Ground state of 3 logarithmic charges on the interval (−2, 3) beside 3 fixed charges

3 classical unit charges move on the interval (−2, 3), with the pair energy −ln|x − x′|. Each also has the energy U(x) = −3 ln|x + 2| − (3/2) ln|x| − 5 ln|x − 3|, from a charge 3 fixed at −2, a charge 3/2 fixed at 0 and a charge 5 fixed at 3. Find the lowest energy E₀, and how many charges lie on each side of 0.

Bounds, including the cost of any other n, are rounded outwards (lower ones down, upper ones up). Gaps come from the printed bounds.

With the order fixed, and the number n of charges left of 0, every term is convex, so the energy lies above its tangent plane and a stationary point is that sector's minimum. Following Stieltjes, let y = Π(x − x_i). The force on x_i from the other mobile charges is y″/(2y′), and must equal U′ = −3/(x + 2) − (3/2)/x − 5/(x − 3). So (x³ − x² − 6x)y″ + (19x² − x − 18)y′ vanishes at all 3 zeros of y, and is a multiple of y. The leading power fixes the factor as 63x + λ, with λ still free.

Moving 63xy to the left leaves a tridiagonal eigenvalue problem for λ:
1 ↦ −63x
x ↦ −44x² − x − 18
x² ↦ −23x³ − 4x² − 48x
x³ ↦ −9x³ − 90x²
The leading minors of λ minus this matrix, by the three-term recursion, are
λ
λ² + λ − 1134
λ³ + 5λ² − 3242λ − 4536
λ⁴ + 14λ³ − 5267λ² − 35784λ + 2306556

The last has 4 real roots. Each gives a y with a different n, as isolating its zeros in interval arithmetic shows, so every sector is covered. Σx and E use the unrounded zeros.
λ | Σx | zeros | n | E, at least
−73.325 | −2.797 | −1.426, −0.936, −0.434 | 3 | −18.0938
−25.422 | −0.714 | −1.309, −0.706, 1.301 | 2 | −21.1771
18.749 | 1.206 | −1.128, 0.778, 1.556 | 1 | −21.226886
65.998 | 3.261 | 0.466, 1.062, 1.733 | 0 | −18.2470
Each sector attains its E, so −21.226886 ≤ E₀ ≤ −21.226885, with n = 1. Any other n costs at least 0.049 more. For n = 1, y ≈ x³ − 1.206x² − 1.422x + 1.365.

Cluster bounds, for comparison. Averaging over all subsets of m charges, E is 6/(m(m − 1)) times the mean energy of a subset in the weaker field tU, with t = (m − 1)/2. The same equation gives a subset's minimum. The last column is the gap per pair, relative to the unit coupling.
m | t | best positions | minimum | factor | lower bound | gap
2 | 1/2 | −1.116, 1.284 | −7.63111 | 3 | −22.894 | 56%